Entropy of a five-state model with exclusions on the square lattice

Each site of the infinite square lattice is in one of the states a, b, c, d, e. Nearest neighbours may not form the pairs ae, bd, be, cc or cd, in either order. All allowed configurations have weight 1. Bound κ = lim Z^(1/N), where Z sums these weights on a rectangle of N sites with free boundaries. The entropy per site is ln κ.

Bounds are rounded outwards (lower ones down, upper ones up), and the gaps between them come from the printed numbers.

Let λₙ and μₙ be the growth factors of Z per row on an open strip and on a cylinder, with rows of n sites. Building Z column by column instead uses a matrix S that is symmetric, because the weights are mirror symmetric. Rayleigh's principle for S, with half of a strip as trial vector, gives κ^(n−m) ≥ λₙ/λₘ for odd m < n, and tr Sⁿ gives κⁿ ≤ μₙ for even n (Calkin–Wilf).

Each growth factor is the top eigenvalue of a transfer matrix T. Rows equivalent under spatial symmetry form one class. Entry (i, j) sums the weights of all rows of class j that can follow one of class i. Rows that are forbidden, or that nothing can follow, are left out.

Strip of 1, on a, b, c, d, e: T = [1 1 1 1 0; 1 1 1 0 0; 1 1 0 0 1; 1 0 0 1 1; 0 0 1 1 1] has the characteristic factor x⁵ − 4x⁴ + 9x² − 3x − 2, so λ₁ ≈ 3.2556.
Strip of 2, on aa, ab, ac, ad, bb, bc, ce, dd, de, ee: T = [1 2 2 2 1 2 0 1 0 0; 1 2 2 1 1 2 0 0 0 0; 1 2 1 1 1 1 1 0 1 0; 1 1 1 2 0 0 1 1 1 0; 1 2 2 0 1 2 0 0 0 0; 1 2 1 0 1 1 1 0 0 0; 0 0 1 1 0 1 1 0 1 1; 1 0 0 2 0 0 0 1 2 1; 0 0 1 1 0 0 1 1 2 1; 0 0 0 0 0 0 2 1 2 1] maps (31, 27, 24, 20, 24, 20, 12, 15, 13, 9) to (252, 217, 198, 162, 197, 165, 98, 121, 106, 74), so 217/27 ≤ λ₂ ≤ 165/20. Numerically, λ₂ ≈ 8.1504. Closing it changes nothing, so μ₂ = λ₂.
Cylinder of 3, on aaa, aab, aac, aad, abb, abc, add, bbb, bbc, cee, ddd, dde, dee, eee: T = [1 3 3 3 3 6 3 1 3 0 1 0 0 0; 1 3 3 2 3 6 1 1 3 0 0 0 0 0; 1 3 2 2 3 4 1 1 2 0 0 1 0 0; 1 2 2 3 1 2 3 0 0 0 1 1 0 0; 1 3 3 1 3 6 0 1 3 0 0 0 0 0; 1 3 2 1 3 4 0 1 2 0 0 0 0 0; 1 1 1 3 0 0 3 0 0 1 1 2 1 0; 1 3 3 0 3 6 0 1 3 0 0 0 0 0; 1 3 2 0 3 4 0 1 2 0 0 0 0 0; 0 0 0 0 0 0 1 0 0 2 0 1 2 1; 1 0 0 3 0 0 3 0 0 0 1 3 3 1; 0 0 1 1 0 0 2 0 0 1 1 3 3 1; 0 0 0 0 0 0 1 0 0 2 1 3 3 1; 0 0 0 0 0 0 0 0 0 3 1 3 3 1] maps (275, 255, 214, 141, 243, 200, 85, 235, 193, 11, 65, 43, 20, 16) to (5168, 4792, 4028, 2642, 4566, 3759, 1604, 4425, 3618, 206, 1223, 806, 377, 303), so 206/11 ≤ μ₃ ≤ 303/16. Numerically, μ₃ ≈ 18.792.

Each eigenvalue lies between a Rayleigh quotient and the largest ratio (Tv)ᵢ/vᵢ of a positive vector (Collatz–Wielandt), and what follows uses those enclosures unrounded, or the exact values. The table takes the best m, and gives the least gap so far in ln κ over the entropy, Δ ≈ 0.981 per site. The time at n = 5 includes finding μ₅.
n | m | κ ≥ | κ ≤ | gap/Δ | time
2 | 1 | 2.5035 | 2.8549 | 13% | <0.01 s
3 | 1 | 2.5571 | – | 11% | <0.01 s
4 | 3 | 2.6481 | 2.6738 | 0.98% | 0.02 s
5 | 3 | 2.6540 | – | 0.76% | 0.07 s
6 | 5 | 2.6638 | 2.6666 | 0.11% | 0.5 s
7 | 5 | 2.6645 | – | 0.080% | 0.5 s
8 | 7 | 2.66564 | 2.66597 | 0.013% | 15 s

Parity matters here: μ₃^(1/3) = 2.6586 is below κ. The trial vector may also weight the states a, b, c, d, e along each side of the strip: (4, 4, 3, 2, 1) lifts √(λ₃/λ₁) from 2.5571 to 2.6636, and (2, 2, 2, 1, 1) lifts √(λ₅/λ₃) from 2.65405 to 2.66571.

Altogether 2.66571 ≤ κ ≤ 2.66597, so 0.980470 ≤ ln κ ≤ 0.980568. With activities exp(∓0.05) for state a, μ₈ gives κ ≤ 2.60888 and κ ≤ 2.72608. By convexity, with κ ≥ 2.66571, its share ρ of the sites obeys 0.430 ≤ ρ ≤ 0.448.